Casimir bounds for Ni₆Cu₃ as a triangle of triangles

Sites 1, 3, 4, 6, 7, 9 are Ni²⁺ (s = 1); sites 2, 5, 8 are Cu²⁺ (s = 1/2). H = Σ J Sᵢ·Sⱼ over 12 bonds (model values, cm⁻¹):
J = 60 on 1–2, 2–3, 4–5, 5–6, 7–8, 8–9
J = 12 on 1–3, 4–6, 7–9
J = 4 on 1–9, 3–4, 6–7
Bound E₀, the lowest of its 5832 energies, by splitting H into solvable pieces.

Bounds are rounded outwards (lower ones down, upper ones up). Gaps, the slack and its shares come from the printed numbers.

If H is a sum of pieces, E₀ is at least the sum of their lowest eigenvalues. S(A) sums the spins on the sites A, so S(A)² = Σ s(s+1) + 2Σ Sᵢ·Sⱼ. Two such spins of sizes a and b, coupled to c (written a ⊗ b → c), have S(A)·S(B) = [c(c+1) − a(a+1) − b(b+1)]/2. Images are under the 6 symmetries generated by (1 3)(4 9)(5 8)(6 7) and (1 4 7)(2 5 8)(3 6 9).

Minimizing each bond, E₀ ≥ −6×60×(1/2)×(1 + 1) − 3×12×1×(1 + 1) − 3×4×1×(1 + 1) = −456. That would need S₁·S(2,3,9) = −1 − 2×2 = −5, below its minimum −3.5.

A star is a site with some of its neighbours. A linear program shares the couplings among stars:
  2 S₁·S(2,3,9) ≥ −2×1×(5/2 + 1) = −7; likewise S₃·S(1,2,4), S₄·S(3,5,6), S₆·S(4,5,7), S₇·S(6,8,9) and S₉·S(1,7,8)
  4 S₁·S(2,3) ≥ −4×1×(3/2 + 1) = −10; likewise S₃·S(1,2), S₄·S(5,6), S₆·S(4,5), S₇·S(8,9) and S₉·S(7,8)
  54 S₂·S(1,3) ≥ −54×(1/2)×(2 + 1) = −81; likewise S₅·S(4,6) and S₈·S(7,9)
Pairs in several pieces get their full J: 54 + 4 + 2 = 60 on 1–2; 2×4 + 2×2 = 12 on 1–3; 2×2 = 4 on 1–9 (and pairs equivalent by symmetry). So E₀ ≥ −6×7 − 6×10 − 3×81 = −345. No weights do better: ⟨Sᵢ·Sⱼ⟩ = −0.75 on 1–2, 2–3, 4–5, 5–6, 7–8, 8–9; −1.75 on 1–3, 4–6, 7–9; −1 on 1–9, 3–4, 6–7 obeys all such inequalities at this energy. But it makes S(1,2,3)² = 4.75 + 2×(−2×0.75 − 1.75) = −1.75, below its minimum 0.75.

Adding triangles:
  2 S₁·S(2,9) ≥ −2×1×(3/2 + 1) = −5; likewise S₃·S(2,4), S₄·S(3,5), S₆·S(5,7), S₇·S(6,8) and S₉·S(1,8)
  6 S(1,2,3)² ≥ 6×(1/2)×(3/2) = 4.5; likewise S(4,5,6)² and S(7,8,9)²
  46 S₂·S(1,3) ≥ −46×(1/2)×(2 + 1) = −69; likewise S₅·S(4,6) and S₈·S(7,9)
Pairs in several pieces get their full J: 46 + 12 + 2 = 60 on 1–2; 2×2 = 4 on 1–9 (and pairs equivalent by symmetry). Subtract the squares' s(s+1) terms, 36×2 + 18×0.75 = 85.5. So E₀ ≥ −6×5 + 3×4.5 − 3×69 − 85.5 = −309.

S(A)², S(B)² and S(A)·S(B) commute, so mixed pieces are solvable too, bonded or not:
  (120/329) S(1…9)² ≥ (120/329)×(1/2)×(3/2) = 90/329
  −(20/47) S(1,9)·S(3,4,5) + (5/47) S(1,9)² + (214/329) S(3,4,5)² is least at 1 ⊗ 1/2 → 3/2: −(20/47)×(1/2) + (5/47)×2 + (214/329)×(3/4) = 321/658 [6 images]
  −(120/329) S₂·S(4,5,6,7) + (20/329) S(4,5,6,7)² is least at 1/2 ⊗ 3/2 → 2: −(120/329)×(3/4) + (20/329)×(15/4) = −15/329 [6 images]
  −(60/47) S₁·S(3,8) + (20/47) S(3,8)² is least at 1 ⊗ 3/2 → 5/2: −(60/47)×(3/2) + (20/47)×(15/4) = −15/47 [6 images]
  (18992/329) S₂·S(1,3) + (2374/329) S(1,3)² is least at 1/2 ⊗ 2 → 3/2: (18992/329)×(−3/2) + (2374/329)×6 = −14244/329 [3 images]
  −(24/47) S₂·S(4,9) + (20/329) S(4,9)² is least at 1/2 ⊗ 2 → 5/2: −(24/47)×1 + (20/329)×6 = −48/329 [3 images]
Pairs in several pieces get their full J: 18992/329 + 428/329 + 240/329 + 2×40/329 = 60 on 1–2; 4748/329 + 240/329 + 2×40/329 − 2×20/47 − 2×60/47 = 12 on 1–3; 240/329 + 40/329 − 2×20/47 = 0 on 1–4, 1–6; 40/47 + 240/329 − 2×120/329 − 2×20/47 = 0 on 1–5; 428/329 + 240/329 + 40/329 − 120/329 − 24/47 − 60/47 = 0 on 1–8; 2×428/329 + 240/329 + 2×10/47 + 2×40/329 = 4 on 1–9; 240/329 − 2×120/329 = 0 on 2–5 (and pairs equivalent by symmetry). Subtract the squares' s(s+1) terms, (19272/329)×2 + (372/47)×(3/4) = 40497/329. So E₀ ≥ 90/329 + 6×321/658 − 6×15/329 − 6×15/47 − 3×14244/329 − 3×48/329 − 40497/329 = −83040/329.

Any state's mean energy bounds E₀ from above. A collinear state with 2, 4, 6, 8 down frustrates 1–3, 1–9, 4–6, 7–9 and gives −6×30 − 2×4 + 4 + 3×12 = −148. In a coupled state Sᵢ acts as gᵢS(A) (projection theorem), with g = 1 at first. Joining A to B adds the energy K times the product S(A)·S(B), where K = Σ J gᵢgⱼ over the bonds between them:
  Align S(1,3) to 2: g = 1/2, inner bonds 12×1 = 12.
  Align S(4,6) to 2: g = 1/2, inner bonds 12×1 = 12.
  Align S(7,9) to 2: g = 1/2, inner bonds 12×1 = 12.
  S(4,6) with S₅, 2 ⊗ 1/2 → 3/2: product (3.75 − 6 − 0.75)/2 = −1.5, K = 2×60×(1/2) = 60, energy −90; g scales by (6 − 1.5)/3.75 = 6/5 and −1/5.
  S(1,3) with S₂, 2 ⊗ 1/2 → 3/2: product (3.75 − 6 − 0.75)/2 = −1.5, K = 2×60×(1/2) = 60, energy −90; g scales by (6 − 1.5)/3.75 = 6/5 and −1/5.
  S(1,2,3) with S(4,5,6), 3/2 ⊗ 3/2 → 2: product (6 − 3.75 − 3.75)/2 = −0.75, K = 4×(3/5)×(3/5) = 1.44, energy −1.08; g scales by 1/2 and 1/2.
  S(7,9) with S₈, 2 ⊗ 1/2 → 3/2: product (3.75 − 6 − 0.75)/2 = −1.5, K = 2×60×(1/2) = 60, energy −90; g scales by (6 − 1.5)/3.75 = 6/5 and −1/5.
  S(1…6) with S(7,8,9), 2 ⊗ 3/2 → 1/2: product (0.75 − 6 − 3.75)/2 = −4.5, K = 2×4×(3/10)×(3/5) = 1.44, energy −6.48.
So E₀ ≤ 3×12 − 3×90 − 1.08 − 6.48 = −241.56, with S = 1/2.

method | certified E₀ | relative gap to −247.51
12 bonds | ≥ −456.00 | 84%
+ 27 stars | ≥ −345.00 | 39%
+ 3 triangles | ≥ −309.00 | 25%
25 pieces as above | ≥ −252.41 | 2.0%
best mixed pieces found (0.1 s) | ≥ −252.31 | 1.9%
SDP, ⟨O†O⟩ ≥ 0 for O linear in the spins (8 moments, <0.1 s) | ≥ −384.97 | 56%
SDP, O quadratic (112 moments, 0.1 s) | ≥ −252.38 | 2.0%
collinear | ≤ −148.00 | 40%
coupled | ≤ −241.56 | 2.4%
diagonalization (blocks ≤ 272, <0.1 s) | −247.52 to −247.51 | 0

Uncertified ⟨Sᵢ·Sⱼ⟩, averaged over images, in one of the degenerate ground states (coupled state in brackets): −0.718 (−0.750) on 1–2, 0.749 (1.000) on 1–3, −1.325 (−0.630) on 1–9. The last split's slack, −247.51 + 252.41 = 4.9, divides among its pieces by how far their means in that state (from unrounded correlations) exceed their minima:
piece | mean | minimum | share with images
−(20/47) S(1,9)·S(3,4,5) + (5/47) S(1,9)² + (214/329) S(3,4,5)² | 0.985 | 321/658 | 61%
−(60/47) S₁·S(3,8) + (20/47) S(3,8)² | −0.11 | −15/47 | 26%
−(120/329) S₂·S(4,5,6,7) + (20/329) S(4,5,6,7)² | −0.00003 | −15/329 | 6%
−(24/47) S₂·S(4,9) + (20/329) S(4,9)² | −0.066 | −48/329 | 5%
(18992/329) S₂·S(1,3) + (2374/329) S(1,3)² | −43.251 | −14244/329 | 3%
(120/329) S(1…9)² | 90/329 | 90/329 | 0%
Rounding makes the shares total 101%.

Diagonalization finds S = 1/2 for the ground state. It puts other total spins, led by 3/2, above −244.59, so at least 2.92 cm⁻¹ higher.